Li₃H⁹⁺ as a trapezoid: a lower bound from the local energy, built term by term

An electron moves around these fixed nuclei, with positions (x, y, z) in bohr:
  1: charge 1 at (−0.344, 0.395, 0)
  2: charge 3 at (−0.344, −0.205, 0)
  3: charge 3 at (0.178, 0.695, 0)
  4: charge 3 at (0.178, −0.505, 0)
E is the ground-state energy. In atomic units, without the constant repulsion between the nuclei, H = −∇²/2 + V, where V is the sum over the nuclei of −(charge)/(distance from the nucleus). Write Δ for ∇².
A variational calculation with many Gaussians gives E ≈ −14.714 (computed). The task is to prove a lower bound without a basis set.

Terms that are alike share a coefficient, and are written as sums:
  Σ_A is over nucleus 1
  Σ_B is over nucleus 2
  Σ_C is over nucleus 3
  Σ_D is over nucleus 4
  Σ_K is over the pair (1, 2), 0.60 apart
  Σ_L is over the pair (1, 3), 0.60 apart
  Σ_M is over the pair (2, 4), 0.60 apart
  Σ_N is over the pair (3, 4), 1.2 apart
Inside a sum, a is the electron's distance from the first nucleus and b from the second. So |∇a| = 1 and Δa = 2/a, and c = ∇a·∇b is the cosine of the angle between the directions to the two nuclei. Also r² = x² + y² + z².

The local energy of φ = exp(−S) is
  W = Hφ/φ = V + ΔS/2 − |∇S|²/2.
For any state ψ, integration by parts gives ⟨ψ|H − W|ψ⟩ = ∫|∇ψ − ψ∇φ/φ|²/2 ≥ 0, so E ≥ inf W (Barta's inequality). Here S must be finite inside the region. It may have cusps, but no kink across a surface, which would add a delta function to W. W is concave in the coefficients of S, so optimizing them is a convex problem with one constraint for each configuration, and only a few constraints are active. Adding a multiple of f to S changes W at the rate Δf/2 − ∇S·∇f. It can raise the best bound by at most its coefficient times the sum of these rates, weighted by the active constraints' Lagrange multipliers. Limits are for ε → 0⁺. Where W diverges, the constraint is that its leading coefficient is not negative, and the rates are those of that coefficient. The rates use the printed coefficients. Multipliers and optimized values are only computed. The multipliers add up to 1, apart from those where W diverges, and negligible ones are left out. “Proved” means that W ≥ the bound was verified for all configurations by interval arithmetic on boxes, with 1/r as a coordinate far away, and with each pole bounded through its coefficient. Proved bounds are rounded down, and the gaps and their percentages come from the bounds and E as printed.

Start with S = α Σ_A(a) + β Σ_B(a) + γ Σ_C(a) + δ Σ_D(a), a product of orbitals on all the nuclei. W's poles at the nuclei must not be negative, so α ≥ 1, β ≥ 3, γ ≥ 3 and δ ≥ 3. But far away all the ∇a are parallel, so |∇S|² tends to at least 100, and the best bound is only −50. S needs each cusp only near its own nucleus.

Each new term comes from a scan of simple ones, with additive constants sized from the variational calculation. Every candidate in turn is added, with all the coefficients roughly optimized, and one is picked by how close its bound comes to the computed E, with a penalty for a long formula. The other candidates shown are sampled afterwards, favouring those that gain, but leaving out any that beat it or nearly tie. Pairs of the candidates shown are tried too, though some may be skipped. A pair is kept only if it looks clearly better than those tried that include the term picked and have no tiny coefficient. The search also tries dropping a term that it added earlier. These tries are reported only when they are adopted.

Round 1. About 400 candidates are tried for a term ηf, including these:
  f = Σ_C(1/(0.05 + a²)), Δf = Σ_C(8a²/(0.05 + a²)³ − 6/(0.05 + a²)²).
  f = ln(0.2 Σ_A(exp(−3a)) + Σ_B(exp(−3a)) + Σ_C(exp(−3a)) + Σ_D(exp(−3a))).
  f = Σ_L(ab/(0.5 + a + b)), Δf = Σ_L(2a/(b(0.5 + a + b)) + 2b/(a(0.5 + a + b)) + 2c/(0.5 + a + b) − 2a(2 + c)/(0.5 + a + b)² − 2b(2 + c)/(0.5 + a + b)² + 4ab(1 + c)/(0.5 + a + b)³).
  f = Σ_L(1/(a² + b²)), Δf = Σ_L(−12/(a² + b²)² + 8a²/(a² + b²)³ + 8b²/(a² + b²)³ + 16abc/(a² + b²)³).
  f = Σ_K(1/(a + b)), Δf = Σ_K(−2/(a(a + b)²) − 2/(b(a + b)²) + 4(1 + c)/(a + b)³).
  f = Σ_M((a − b)⁴), Δf = Σ_M(8(a − b)³/a − 8(a − b)³/b + 24(1 − c)(a − b)²).
  f = Σ_L(ab/(0.1 + a + b)), Δf = Σ_L(2a/(b(0.1 + a + b)) + 2b/(a(0.1 + a + b)) + 2c/(0.1 + a + b) − 2a(2 + c)/(0.1 + a + b)² − 2b(2 + c)/(0.1 + a + b)² + 4ab(1 + c)/(0.1 + a + b)³).
With all the coefficients optimized again:
  f | best η | bound
  Σ_C(1/(0.05 + a²)) | no gain (meaning under about 1% of what is left to gain)
  ln(0.2 Σ_A(exp(−3a)) + Σ_B(exp(−3a)) + Σ_C(exp(−3a)) + Σ_D(exp(−3a))) | −1.0 | −15.3
  Σ_L(ab/(0.5 + a + b)) | 7.0 | −33.3
  Σ_L(1/(a² + b²)) | no gain
  Σ_K(1/(a + b)) | −0.43 | −35.2
  Σ_M((a − b)⁴) | −1.7 | −34.1
  Σ_L(ab/(0.1 + a + b)) | 4.6 | −33.7
Keep ln(0.2 Σ_A(exp(−3a)) + Σ_B(exp(−3a)) + Σ_C(exp(−3a)) + Σ_D(exp(−3a))), so that S = α Σ_A(a) + β Σ_B(a) + γ Σ_C(a) + δ Σ_D(a) + η ln(0.2 Σ_A(exp(−3a)) + Σ_B(exp(−3a)) + Σ_C(exp(−3a)) + Σ_D(exp(−3a))).
With η = −1.02, δ = 0.5, γ = 0.26, β = 0.66 and α = 0.12, E ≥ −15.35 is proved, which leaves a gap of 0.64 to the computed E.

Round 2. About 380 candidates are tried for a term ζf, including these:
  f = ln(2 Σ_A(exp(−1.5a)) + Σ_B(exp(−1.5a)) + Σ_C(exp(−1.5a)) + Σ_D(exp(−1.5a))).
  f = Σ_B(ln(1 + a)), Δf = Σ_B(2/(a(1 + a)) − 1/(1 + a)²).
  f = ln(Σ_A(exp(−6a)) + 10 Σ_B(exp(−6a)) + Σ_C(exp(−6a)) + Σ_D(exp(−6a))).
  f = ln(1.5 Σ_A(exp(−1.5a)) + Σ_B(exp(−1.5a)) + Σ_C(exp(−1.5a)) + Σ_D(exp(−1.5a))).
With all the coefficients optimized again:
  f | best ζ | bound
  ln(2 Σ_A(exp(−1.5a)) + Σ_B(exp(−1.5a)) + Σ_C(exp(−1.5a)) + Σ_D(exp(−1.5a))) | no gain
  Σ_B(ln(1 + a)) | −0.78 | −15.23
  ln(Σ_A(exp(−6a)) + 10 Σ_B(exp(−6a)) + Σ_C(exp(−6a)) + Σ_D(exp(−6a))) | −0.057 | −15.21
  ln(1.5 Σ_A(exp(−1.5a)) + Σ_B(exp(−1.5a)) + Σ_C(exp(−1.5a)) + Σ_D(exp(−1.5a))) | no gain
Keep ln(Σ_A(exp(−6a)) + 10 Σ_B(exp(−6a)) + Σ_C(exp(−6a)) + Σ_D(exp(−6a))), so that S = α Σ_A(a) + β Σ_B(a) + γ Σ_C(a) + δ Σ_D(a) + η ln(0.2 Σ_A(exp(−3a)) + Σ_B(exp(−3a)) + Σ_C(exp(−3a)) + Σ_D(exp(−3a))) + ζ ln(Σ_A(exp(−6a)) + 10 Σ_B(exp(−6a)) + Σ_C(exp(−6a)) + Σ_D(exp(−6a))).
With ζ = −0.06, η = −0.9, δ = 0.56, γ = 0.22, β = 0.57 and α = 0.18, E ≥ −15.23 is proved, which leaves a gap of 0.52.
At the optimum, the active constraints are:
  (1) (0, −0.02, 0.23), 0.45 from nucleus 2: multiplier 0.474
  (2) (−0.505, −0.275, 0), 0.18 from nucleus 2: multiplier 0.21
  (3) (−0.01, −0.66, 0), 0.24 from nucleus 4: multiplier 0.16
  (4) (−0.27, 0.13, 0.23), 0.36 from nucleus 1: multiplier 0.09
  (5) (0.21, −0.64, 0), 0.14 from nucleus 4: multiplier 0.06
  (6) (0.19, 0.75, 0), 0.056 from nucleus 3: multiplier 0.006

Round 3. About 370 candidates are tried for a term κf, including these:
  f = x²/(0.05 + r²), Δf = 2/(0.05 + r²) − 14x²/(0.05 + r²)² + 8r²x²/(0.05 + r²)³.
  f = Σ_M(1/(a + b)), Δf = Σ_M(−2/(a(a + b)²) − 2/(b(a + b)²) + 4(1 + c)/(a + b)³).
  f = ln(30 Σ_A(exp(−3a)) + Σ_B(exp(−3a)) + Σ_C(exp(−3a)) + Σ_D(exp(−3a))).
  f = ln(Σ_A(exp(−2.5a)) + Σ_B(exp(−2.5a)) + 30 Σ_C(exp(−2.5a)) + Σ_D(exp(−2.5a))).
  f = Σ_M(ab/(a + b)), Δf = Σ_M(2a/(b(a + b)) + 2b/(a(a + b)) + 2c/(a + b) − 2a(2 + c)/(a + b)² − 2b(2 + c)/(a + b)² + 4ab(1 + c)/(a + b)³).
  f = Σ_L((a − b)³), Δf = Σ_L(−6a²/b + 30a + 6b²/a − 30b − 12ac + 12bc).
  f = y²/(0.2 + r²)², Δf = 2/(0.2 + r²)² − 28y²/(0.2 + r²)³ + 24r²y²/(0.2 + r²)⁴.
With all the coefficients optimized again:
  f | rates at (1), (2), (3), (4), (5), (6) | weighted sum | best κ | bound
  x²/(0.05 + r²) | 9.7, −5.7, 2.0, −0.73, 1.1, 1.1 | 3.7 | no gain
  Σ_M(1/(a + b)) | 2.4, 5.3, 2.7, 2.5, 5.3, 1.6 | 3.2 | 0.032 | −15.13
  ln(30 Σ_A(exp(−3a)) + Σ_B(exp(−3a)) + Σ_C(exp(−3a)) + Σ_D(exp(−3a))) | −2.3, 2.4, 4.1, −7.5, 3.0, −1.3 | −0.43 | −0.083 | −15.20
  ln(Σ_A(exp(−2.5a)) + Σ_B(exp(−2.5a)) + 30 Σ_C(exp(−2.5a)) + Σ_D(exp(−2.5a))) | −3.5, 3.9, 3.7, −3.0, 2.9, −33 | −0.54 | −0.11 | −15.18
  Σ_M(ab/(a + b)) | −0.35, 0.40, −0.16, −0.33, 1.3, −1.8 | −0.07 | no gain
  Σ_L((a − b)³) | −0.51, 1.1, 0.0063, −0.38, −0.12, −15 | −0.14 | no gain
  y²/(0.2 + r²)² | 16, 2.3, −3.2, 2.4, −0.86, 1.2 | 7.7 | 0.0058 | −15.18
Keep Σ_M(1/(a + b)), so that S = α Σ_A(a) + β Σ_B(a) + γ Σ_C(a) + δ Σ_D(a) + η ln(0.2 Σ_A(exp(−3a)) + Σ_B(exp(−3a)) + Σ_C(exp(−3a)) + Σ_D(exp(−3a))) + ζ ln(Σ_A(exp(−6a)) + 10 Σ_B(exp(−6a)) + Σ_C(exp(−6a)) + Σ_D(exp(−6a))) + κ Σ_M(1/(a + b)).
With κ = 0.03, ζ = −0.05, η = −0.92, δ = 0.57, γ = 0.25, β = 0.62 and α = 0.17, E ≥ −15.15 is proved, which leaves a gap of 0.44.
At the optimum, the active constraints are:
  (1) (−0.29, 0.13, 0.3), 0.40 from nucleus 1: multiplier 0.33
  (2) (−0.147, −0.478, 0), 0.33 from nucleus 4: multiplier 0.22
  (3) (−0.083, −0.584, 0), 0.27 from nucleus 4: multiplier 0.15
  (4) (−0.05, −0.01, 0.32), 0.48 from nucleus 2: multiplier 0.15
  (5) (−0.51, −0.32, 0), 0.20 from nucleus 2: multiplier 0.08
  (6) (0.21, 0.8, 0), 0.11 from nucleus 3: multiplier 0.07

Round 4. About 370 candidates are tried for a term νf, including these:
  f = Σ_N((a − b)⁴), Δf = Σ_N(8(a − b)³/a − 8(a − b)³/b + 24(1 − c)(a − b)²).
  f = Σ_B(√(0.5 + a²)), Δf = Σ_B(3/√(0.5 + a²) − a²/((0.5 + a²)√(0.5 + a²))).
  f = Σ_M(ab/(0.5 + a + b)), Δf = Σ_M(2a/(b(0.5 + a + b)) + 2b/(a(0.5 + a + b)) + 2c/(0.5 + a + b) − 2a(2 + c)/(0.5 + a + b)² − 2b(2 + c)/(0.5 + a + b)² + 4ab(1 + c)/(0.5 + a + b)³).
  f = Σ_L(a/(0.5 + b)), Δf = Σ_L(2/(a(0.5 + b)) − 2a/(b(0.5 + b)²) − 2c/(0.5 + b)² + 2a/(0.5 + b)³).
With all the coefficients optimized again:
  f | rates at (1), (2), (3), (4), (5), (6) | weighted sum | best ν | bound
  Σ_N((a − b)⁴) | 0.033, −3.5, −10, 0.54, 1.4, −55 | −5.9 | −0.020 | −15.07
  Σ_B(√(0.5 + a²)) | 0.11, 1.2, 0.79, 0.066, 0.85, −3.0 | 0.29 | 0.16 | −15.09
  Σ_M(ab/(0.5 + a + b)) | −0.43, 0.19, 0.12, −0.35, 0.10, −1.8 | −0.25 | −0.13 | −15.11
  Σ_L(a/(0.5 + b)) | 0.83, −0.16, −0.15, −0.15, −0.27, −11 | −0.60 | −0.14 | −15.09
Keep Σ_N((a − b)⁴), so that S = α Σ_A(a) + β Σ_B(a) + γ Σ_C(a) + δ Σ_D(a) + η ln(0.2 Σ_A(exp(−3a)) + Σ_B(exp(−3a)) + Σ_C(exp(−3a)) + Σ_D(exp(−3a))) + ζ ln(Σ_A(exp(−6a)) + 10 Σ_B(exp(−6a)) + Σ_C(exp(−6a)) + Σ_D(exp(−6a))) + κ Σ_M(1/(a + b)) + ν Σ_N((a − b)⁴).
With ν = −0.02, κ = 0.035, ζ = −0.05, η = −0.88, δ = 0.58, γ = 0.25, β = 0.73 and α = 0.19, E ≥ −15.1 is proved, which leaves a gap of 0.39.
At the optimum, the active constraints are:
  (1) (0.08, −0.13, 0.27), 0.47 from nucleus 4: multiplier 0.38
  (2) (−0.53, −0.3, 0), 0.21 from nucleus 2: multiplier 0.25
  (3) (−0.04, −0.36, 0), 0.26 from nucleus 4: multiplier 0.17
  (4) (−0.57, 0.15, 0), 0.33 from nucleus 1: multiplier 0.12
  (5) (0.35, −0.55, 0), 0.18 from nucleus 4: multiplier 0.04
  (6) (0.23, 0.8, 0), 0.12 from nucleus 3: multiplier 0.04

Round 5. About 370 candidates are tried for a term τf, including these:
  f = ln(0.5 Σ_A(exp(−6a)) + Σ_B(exp(−6a)) + Σ_C(exp(−6a)) + Σ_D(exp(−6a))).
  f = Σ_L(a/(1 + b)), Δf = Σ_L(2/(a(1 + b)) − 2a/(b(1 + b)²) − 2c/(1 + b)² + 2a/(1 + b)³).
  f = Σ_K(ln(a² + b²)), Δf = Σ_K(12/(a² + b²) − 4a²/(a² + b²)² − 4b²/(a² + b²)² − 8abc/(a² + b²)²).
  f = Σ_K(ln(a + b)), Δf = Σ_K(2/(a(a + b)) + 2/(b(a + b)) − 2(1 + c)/(a + b)²).
  f = ln(Σ_A(exp(−6a)) + 30 Σ_B(exp(−6a)) + Σ_C(exp(−6a)) + Σ_D(exp(−6a))).
With all the coefficients optimized again:
  f | rates at (1), (2), (3), (4), (5), (6) | weighted sum | best τ | bound
  ln(0.5 Σ_A(exp(−6a)) + Σ_B(exp(−6a)) + Σ_C(exp(−6a)) + Σ_D(exp(−6a))) | 9.0, −1.9, −4.1, 7.5, −6.5, −23 | 2.0 | 0.027 | −15.05
  Σ_L(a/(1 + b)) | −0.22, −0.26, 0.18, 1.0, −1.0, −4.8 | −0.23 | −0.22 | −15.04
  Σ_K(ln(a² + b²)) | −1.5, −4.0, 2.6, 5.0, −6.8, −7.6 | −1.1 | −0.015 | −15.06
  Σ_K(ln(a + b)) | −1.2, −2.6, 1.7, 0.82, −3.6, −4.0 | −1.0 | −0.047 | −15.04
  ln(Σ_A(exp(−6a)) + 30 Σ_B(exp(−6a)) + Σ_C(exp(−6a)) + Σ_D(exp(−6a))) | 4.5, −3.3, −13, 6.1, 4.8, −20 | −1.2 | −0.066 | −15.02
Keep ln(Σ_A(exp(−6a)) + 30 Σ_B(exp(−6a)) + Σ_C(exp(−6a)) + Σ_D(exp(−6a))), so that S = α Σ_A(a) + β Σ_B(a) + γ Σ_C(a) + δ Σ_D(a) + η ln(0.2 Σ_A(exp(−3a)) + Σ_B(exp(−3a)) + Σ_C(exp(−3a)) + Σ_D(exp(−3a))) + ζ ln(Σ_A(exp(−6a)) + 10 Σ_B(exp(−6a)) + Σ_C(exp(−6a)) + Σ_D(exp(−6a))) + κ Σ_M(1/(a + b)) + ν Σ_N((a − b)⁴) + τ ln(Σ_A(exp(−6a)) + 30 Σ_B(exp(−6a)) + Σ_C(exp(−6a)) + Σ_D(exp(−6a))).
With τ = −0.07, ν = −0.017, κ = 0.05, ζ = 0.001, η = −0.874, δ = 0.64, γ = 0.2, β = 0.62 and α = 0.225, E ≥ −15.04 is proved, which leaves a gap of 0.33.

In all, S = 0.225 Σ_A(a) + 0.62 Σ_B(a) + 0.2 Σ_C(a) + 0.64 Σ_D(a) − 0.874 ln(0.2 Σ_A(exp(−3a)) + Σ_B(exp(−3a)) + Σ_C(exp(−3a)) + Σ_D(exp(−3a))) + 0.001 ln(Σ_A(exp(−6a)) + 10 Σ_B(exp(−6a)) + Σ_C(exp(−6a)) + Σ_D(exp(−6a))) + 0.05 Σ_M(1/(a + b)) − 0.017 Σ_N((a − b)⁴) − 0.07 ln(Σ_A(exp(−6a)) + 30 Σ_B(exp(−6a)) + Σ_C(exp(−6a)) + Σ_D(exp(−6a)))
gives E ≥ −15.04. The gap is 2.2% of the binding energy, −E.